Critical couplings of the well 1/(1 + r⁸) in two dimensions, from Birman–Schwinger traces

In the continuum in two dimensions, H = −∇² − g v(r) (ħ = 1, mass ½), with v(r) = 1/(1 + r⁸). Bound states with |m| = 1 appear at couplings g₁ < g₂ < …. Bound the first two from the sums Tₙ = Σⱼ gⱼ⁻ⁿ, then repeat for |m| = 2 and for |m| = 3.

Bounds are rounded outwards (lower ones down, upper ones up). Percentages come from the printed numbers.

At zero energy the radial function is r f, with f″ + 3f′/r = −g v f and f(0) = 1. It decays when the Jost function D(g) = f(∞) vanishes. Expanding f = Σ(−g)ⁿfₙ gives f₀ = 1 and fₙ₊₁(r) = ∫₀^r s v(s) [1 − (s/r)²] fₙ(s) ds/2, and these nested integrals were enclosed with piecewise Taylor polynomials in 1.4 s. With D = Σ(−g)ⁿdₙ:

d₁ = ∫ r v dr/2 ≈ 0.2776802
d₂ ≈ 0.02154075, d₃ ≈ 0.0007858193, d₄ ≈ 0.00001670015, d₅ ≈ 2.326570×10⁻⁷, d₆ ≈ 2.290584×10⁻⁹

Decimals are shown rounded, and later steps use unrounded values. D is the determinant Π(1 − g/gⱼ) of a positive kernel, so T₁ = d₁, T₂ = d₁T₁ − 2d₂, and so on by Newton's identities:

T₂ ≈ 0.07710628 − 0.04308150 ≈ 0.03402478
T₃ ≈ 0.009448008 − 0.005981440 + 0.002357458 ≈ 0.005824026
T₄ ≈ 0.001617217 − 0.000732919 + 0.000218206 − 0.000066801 ≈ 0.001035703
T₅ ≈ 0.0001854037, T₆ ≈ 0.00003323237

Positivity means Tₙ^(−1/n) < g₁ < Tₙ₋₁/Tₙ. By Bonferroni's inequalities, the first zero of D cut off at order n is a lower bound for odd n and an upper one for even n. A validated node count gives 5.5771555 < g₁ < 5.5771556, and brackets give each printed bound's relative error, from the middle of that interval.

n | Tₙ^(−1/n) | Tₙ₋₁/Tₙ | zero at order n
1 | 3.60 (35%) | none | 3.60 (35%)
2 | 5.42 (2.8%) | 8.17 (46%) | none
3 | 5.558 (0.34%) | 5.85 (4.9%) | 5.44 (2.5%)
4 | 5.5743 (0.051%) | 5.624 (0.84%) | 5.590 (0.23%)
5 | 5.57668 (0.0085%) | 5.5863 (0.16%) | 5.57649 (0.012%)
6 | 5.577074 (0.0015%) | 5.5791 (0.035%) | 5.577183 (0.00049%)

Four traces also define a 2×2 Ritz problem, (T₁ − gT₂)(T₃ − gT₄) = (T₂ − gT₃)², or g² − 67.73720g + 348.0519 = 0. Its roots G₁ ≈ 5.6015 and G₂ ≈ 62.136 give g₁ ≤ 5.602, 1.9 times closer than T₃/T₄, and g₂ ≤ 62.2. Taking G₂⁻⁴ ≈ 6.71×10⁻⁸ out of T₄ raises that trace's bound from 5.574310 to g₁ ≥ 5.574401, which removes 3.2% of its error. Taking G₁⁻² ≈ 0.031871 out of T₂ gives g₂ ≥ 21.5, which is 19% below the node count's g₂ ≈ 26.512.

For |m| = 2, the kernel is [1 − (s/r)⁴]/4:
d₁ = ∫ r v dr/4 ≈ 0.1388401
d₂ ≈ 0.007004725, d₃ ≈ 0.0001860777, d₄ ≈ 3.070881×10⁻⁶
T₂ ≈ 0.0192765711 − 0.0140094496 ≈ 0.005267122
T₃ ≈ 0.0007312876 − 0.0009725366 + 0.0005582330 ≈ 0.0003169840
T₄ ≈ 0.000044010083 − 0.000036894737 + 0.000025835039 − 0.000012283525 ≈ 0.00002066686
Then g² − 143.2416g + 1942.152 = 0, so 14.832 ≤ g₁ ≤ 15.17 and, from T₂, 33.0 ≤ g₂ ≤ 128.1.

For |m| = 3, the kernel is [1 − (s/r)⁶]/6:
d₁ = ∫ r v dr/6 ≈ 0.09256006
d₂ ≈ 0.003446871, d₃ ≈ 0.00007172738, d₄ ≈ 9.645289×10⁻⁷
T₂ ≈ 0.008567365 − 0.006893742 ≈ 0.001673623
T₃ ≈ 0.00015491060 − 0.00031904261 + 0.00021518213 ≈ 0.00005105012
T₄ ≈ 4.725203×10⁻⁶ − 5.768761×10⁻⁶ + 6.639090×10⁻⁶ − 3.858116×10⁻⁶ ≈ 1.737416×10⁻⁶
Then g² − 249.8701g + 6378.596 = 0, so 27.54 ≤ g₁ ≤ 28.9 and, from T₃, 47.2 ≤ g₂ ≤ 222.

In these two cases node counts give g₁ ≈ 14.882 and 27.788, and g₂ ≈ 44.361 and 65.784, so g₂/g₁ goes from 4.75 to 2.98 and 2.37. Bargmann's 1/T₁ now falls short of g₁ by 52% and 61%, and T₂^(−1/2) by 7.4% and 12%. These intervals don't order the second |m| = 1 level and the first |m| = 3 level, which the node count puts at g ≈ 26.512 and 27.788.